LiBe⁶⁺ at a bond length of 0.8: finding a lower bound with a short, complete proof

An electron moves around two fixed nuclei on the z axis: A, of charge 4, at z = −0.4, and B, of charge 3, at z = 0.4. Its distances are a from A and b from B. E is the ground-state energy. In atomic units, without the constant Coulomb energy between A and B,
  H = −∇²/2 + V, with V = −4/a − 3/b.
A large variational calculation gives a computed E, which guides the searches but is not used in the proofs. The task is to prove a lower bound without a basis set, and to find an upper bound.

The configurations are |a − b| ≤ 0.8 ≤ a + b. Let c = (a² + b² − 0.64)/(2ab), the cosine of the angle between the directions to A and B. The lowest state is unique and has no nodes, so it is a function of a and b. With Δ = ∇²,
  |∇a|² = 1, |∇b|² = 1, ∇a·∇b = c, Δa = 2/a, Δb = 2/b.

The local energy of φ = exp(−S) is
  W = Hφ/φ = V + ΔS/2 − |∇S|²/2.
For any state ψ of this form, integration by parts gives ⟨ψ|H − W|ψ⟩ = ∫|∇ψ − ψ∇φ/φ|²/2 ≥ 0, so E ≥ inf W (Barta's inequality). Here S must be finite inside the region. It may have cusps, but no kink across a surface, which would add a delta function to W. To be checked by hand, the proof must be short, so allow at most 30 terms in the numerator of W minus a constant, as one fraction in a and b. Limits are for ε → 0⁺. Proved bounds are rounded outwards, the window comes from the printed bounds, and its percentage is rounded up.

A beam search adds simple terms to S one at a time, within that limit, with constants sized from the variational calculation. At each step it keeps up to three forms of S, judged by their gap to the computed E and the length of the numerator, and in all it tries about 90. The steps below retrace the start of the winning form, and show in hindsight that all but the last fall short of the final bound. Each new term is compared with others that are picked afterwards, from those that do clearly worse, or from the best few of those that are too long for the search.

Start with S = αa + βb, for which
  W = (α − 4)/a + (β − 3)/b − α²/2 − β²/2 − αβc.
A search over simple configurations finds a few that bound inf W from above.
  At a = ε, b = 0.8 + ε (at A), εW tends to C₁ = α − 4, which must not be negative.
  At a = 1, b = 0.2 (on the axis, on the side of B), W is W₁ = −α²/2 − αβ − β²/2 + α + 5β − 19.
So inf W ≤ W₁ + 4C₁ = −α²/2 − αβ − β²/2 + 5α + 5β − 35 = −45/2 − (α + β − 5)²/2. Whatever the coefficients, that is at most −22.

Some candidates for a term γf, with all the coefficients optimized (computed):
  f | terms in the numerator | best γ | inf W
  ln(0.5 + (a − b)²) | 28 | −0.83 | −13.4
  (a − b)⁵ | 48 | no gain (meaning under about 1% of what is left to gain)
  ln(1.8 + a − b) | 15 | 4.6 | −14.3
  1/(a² + b²) | 46 | no gain
  (a − b)² | 15 | −0.84 | −13.0
Another candidate within the limit, ln(2.8 − a + b), does better at this step. But the winning form has f = (a − b)², for which Δf = 12 − 4a/b − 4b/a − 4c, so that S = αa + βb + γ(a − b)².
The winning form has one more term, (a − b)³, which raises inf W to about −12.36 (computed). But no short proof is found beyond this step, so stop here.
This step's optimum has α ≈ 2.94, β ≈ 1.70 and γ ≈ −0.843. To leave room to round the coefficients, aim for E ≥ −13.1. The best bound proved along the way is E ≥ −12.5, with S = 3a + 7b/5 − (a − b)² − 3(a − b)³/10, but its proof is not short enough to check by hand.

Round the coefficients to fractions one at a time, optimizing the rest again. Repeat with larger denominators, and keep the shortest proof found. With S = 35a/12 + 7b/4 − 5(a − b)²/6,
  ∂S/∂a = 35/12 − 5(a − b)/3
  ∂S/∂b = 7/4 + 5(a − b)/3
  ΔS = 35/(6a) + 7/(2b) − 10 + 10a/(3b) + 10b/(3a) + 10c/3
Multiply W + 13.1 by D = 1440ab, which is positive, one part at a time:
  D(V + 13.1) = −4320a − 5760b + 18864ab
  DΔS/2 = −768 + 2520a + 4200b + 3600a² − 7200ab + 3600b²
  D|∇S|²/2 = 125ab(7 − 4a + 4b)² + (21 + 20a − 20b)(7 − 4a + 4b)(−16 + 25a² + 25b²) + 5ab(21 + 20a − 20b)²
    = −2352 − 896a + 896b + 4955a² + 5770ab + 4955b² + 1400a³ − 4200a²b + 4200ab² − 1400b³ − 2000a⁴ + 8000a³b − 12000a²b² + 8000ab³ − 2000b⁴
  N = D(W + 13.1) = 1584 − 904a − 2456b − 1355a² + 5894ab − 1355b² − 1400a³ + 4200a²b − 4200ab² + 1400b³ + 2000a⁴ − 8000a³b + 12000a²b² − 8000ab³ + 2000b⁴
Put a = 4v/5 + w and b = 4/5 − 4v/5 + w, with 0 ≤ v ≤ 1 and w ≥ 0. Then
  25N = 7200 − 102656v − 20320w + 568896v² + 79600w² − 798720v³ + 327680v⁴
    Its terms come closest to cancelling near v = 1, w = 0.13, so try simple squares, including some that are small there, and choose among them by linear programming:
    = (1 − 8v)²(1 − v)²(5730 + 163v) + 1460(1 − 7w)² + 16v²(1 − v²)(973 + 652v) + 10 + 321v + 120w + 452v² + 8060w² + 157v³
In the final forms, every term is a product of squares and of factors that are nonnegative in the allowed ranges, so W ≥ −13.1 everywhere, and E ≥ −13.1.

For an upper bound, try ψ = P exp(−S), with S = α(a + b) and P a polynomial. With the parameters optimized (computed), a constant polynomial gives −11.05.
For one more term in it, 13 candidates are tried. The best, and a few of those that do clearly worse, would give:
  a³: −11.05
  a: −11.33
  b³: −11.96
Keep b³.
The other 12 are tried for the next term, and are listed in the same way:
  b⁴: −11.97
  (a − b)⁴: −12.00
  a⁴: −12.03
  a: −11.98
  ab: −11.96
Keep a⁴.

Take S = 11(a + b)/3 and P = 1 + 6b³ + a⁴. By the variational principle E ≤ ⟨WP² + |∇P|²/2⟩/⟨P²⟩, where ⟨X⟩ is the mean of X with weight exp(−2S). Here
  W = V + ΔS/2 − |∇S|²/2 = −1/(3a) + 2/(3b) − 121(1 + c)/9
  P² = 1 + 12b³ + 2a⁴ + 36b⁶ + 12a⁴b³ + a⁸
  |∇P|²/2 = 162b⁴ + 8a⁶ + 72a³b²c
Put a = 0.4(λ + μ) and b = 0.4(λ − μ). The volume element is proportional to λ² − μ², with μ from −1 to 1 and λ from 1 to ∞. Every integrand is then a polynomial times exp(−kλ), and the integrals Aₙ of λⁿ exp(−kλ) obey Aₙ = A₀ + nAₙ₋₁/k.
With the exact means, ⟨P²⟩ ≈ 7.2389 and ⟨WP² + |∇P|²/2⟩ ≈ −87.021, which proves E ≤ −12.02.

Together, −13.1 ≤ E ≤ −12.02, a window of 1.08. The continuum starts at 0, so the state is bound, and the window is at most 9.0% of its binding energy.